Temple and Lehmann bounds for the attractive Hellmann potential in the p wave

In the continuum in three dimensions, H = −½∇² + V(r) in atomic units, with V(r) = −(1 + 10e^(−r))/r. Bound the lowest level E with ℓ = 1, using N-term polynomials in r times r² e^(−5r) or in r² times r² e^(−5r²) as reduced radial functions. Errors are relative to the binding energy.

Bounds are rounded outwards (lower ones down, upper ones up), and Temple's parameter ρ is rounded down. Errors and the gap come from the printed numbers.

Temple's bound, E ≥ ⟨H⟩ − σ²/(ρ − ⟨H⟩) with σ² = ⟨H²⟩ − ⟨H⟩², follows from (H − E)(H − ρ) ≥ 0. It needs a ρ above ⟨H⟩ and no higher than the rest of this sector's spectrum. Interval arithmetic shows V + 1/r² ≥ −1.189 + 0.124848/sinh²(1.7r) − 23.3403625 sech²(1.7r). That Pöschl–Teller potential, a constant plus ½[α²s(s − 1)/sinh²(αr) − α²b(b + 1) sech²(αr)] with α = 1.7, s = 1.08 and b = 3.55, adds ½[−α²(b − s − 2n)²] to that constant for n nodes. It therefore has its second level at −1.189 + ½[−(1.7·0.47)²] ≈ −1.508, so take ρ = −1.6. For reference, node counting gives −7.09695599 < E < −7.09695598. The tables give the N-term Ritz upper bound, that state's variance and Temple bound, and Lehmann's lower bound. Brackets give errors from the middle of the node count's interval.

For u = r² e^(−5r), Hu/u = 9/r − 12.5 − 10e^(−r)/r. ⟨1/r⟩ = 5/2 = 2.5 and ⟨e^(−r)/r⟩ = 25000/14641 ≈ 1.707534, so ⟨H⟩ ≈ −7.07534. The square is 81/r² − 225/r + 156.25 − 180e^(−r)/r² + 250e^(−r)/r + 100e^(−2r)/r², so ⟨H²⟩ ≈ 675.0000 − 562.5000 + 156.2500 − 1126.9722 + 426.8834 + 482.2531 ≈ 50.9143 and σ² ≈ 0.8539. Temple subtracts 0.8539/5.475 ≈ 0.1560.
With u normalized and ru added, the matrices of 1, H and H² are S ≈ [[1, 0.5], [0.5, 0.3]], H ≈ [[−7.07534, −3.45921], [−3.45921, −1.57237]] and G ≈ [[50.9143, 26.405], [26.405, 16.3987]]. From the unrounded entries, Ritz's equation is λ² + 4.715147λ − 16.82224 ≈ 0. Lehmann's bound, the best Temple bound in the span, is the root below ρ of det(G − ρH − λ(H − ρS)), here λ² − 7.582811λ − 104.6562 ≈ 0.
N | Ritz | its σ² | its Temple bound | Lehmann
1 | −7.075 (0.31%) | 0.854 | −7.24 (2.0%) | −7.24 (2.0%)
2 | −7.0883 (0.12%) | 0.360 | −7.154 (0.80%) | −7.119 (0.31%)
3 | −7.09681 (0.0021%) | 0.01256 | −7.0991 (0.030%) | −7.09769 (0.010%)
4 | −7.096937 (0.00027%) | 0.00175 | −7.09726 (0.0043%) | −7.097035 (0.0011%)
6 | −7.096955922 (8.9×10⁻⁷%) | 9.55×10⁻⁶ | −7.0969577 (0.000024%) | −7.09695637 (5.4×10⁻⁶%)
At N = 6 (50 ms), the Ritz state's innermost 1% of probability carries 76% of σ², and its outermost 1% carries 3%. The node count's ρ = −0.94 would take Lehmann's bound to −7.09695619 (2.9×10⁻⁶%).

For u = r² e^(−5r²), Hu/u = −1/r + 25 − 50r² − 10e^(−r)/r. ⟨1/r⟩ = 4√10/(3√π) ≈ 2.378832, ⟨r²⟩ = 1/4 = 0.25 and ⟨e^(−r)/r⟩ ≈ 1.580339, so ⟨H⟩ ≈ −5.68222. The square is 1/r² − 50/r + 625 + 100r − 2500r² + 2500r⁴ + 20e^(−r)/r² − 500e^(−r)/r + 1000r e^(−r) + 100e^(−2r)/r², so ⟨H²⟩ ≈ 6.6667 − 118.9416 + 625.0000 + 47.5766 − 625.0000 + 218.7500 + 94.3576 − 790.1694 + 284.6345 + 340.9795 ≈ 83.854 and σ² ≈ 51.57. Temple subtracts 51.57/4.082 ≈ 12.63.
Adding r²u gives S ≈ [[1, 0.25], [0.25, 0.0875]], H ≈ [[−5.68222, −1.44711], [−1.44711, −0.206416]] and G ≈ [[83.8539, 15.8068], [15.8068, 6.5184]]. From the unrounded entries, Ritz's equation is λ² − 0.797813λ − 36.8492 ≈ 0. Lehmann's is λ² − 2.39019λ − 340.016 ≈ 0.
N | Ritz | its σ² | its Temple bound | Lehmann
1 | −5.68 (20%) | 51.6 | −18.4 (159%) | −18.4 (159%)
2 | −5.68 (20%) | 50.65 | −18.1 (155%) | −17.3 (144%)
3 | −6.61 (6.9%) | 36.86 | −13.97 (97%) | −11.77 (66%)
4 | −6.63 (6.6%) | 37.4 | −14.07 (98%) | −11.68 (65%)
6 | −6.86 (3.3%) | 30.74 | −12.71 (79%) | −10.22 (44%)
8 | −6.96 (1.9%) | 25.97 | −11.81 (66%) | −9.54 (34%)
At N = 8 (1.3 s), the Ritz state's innermost 1% of probability carries 72% of σ², and its outermost 1% carries 1%.

With ρ = −1.6, the tables give at best −7.09695637 ≤ E ≤ −7.096955922, a gap of 6.3×10⁻⁶%.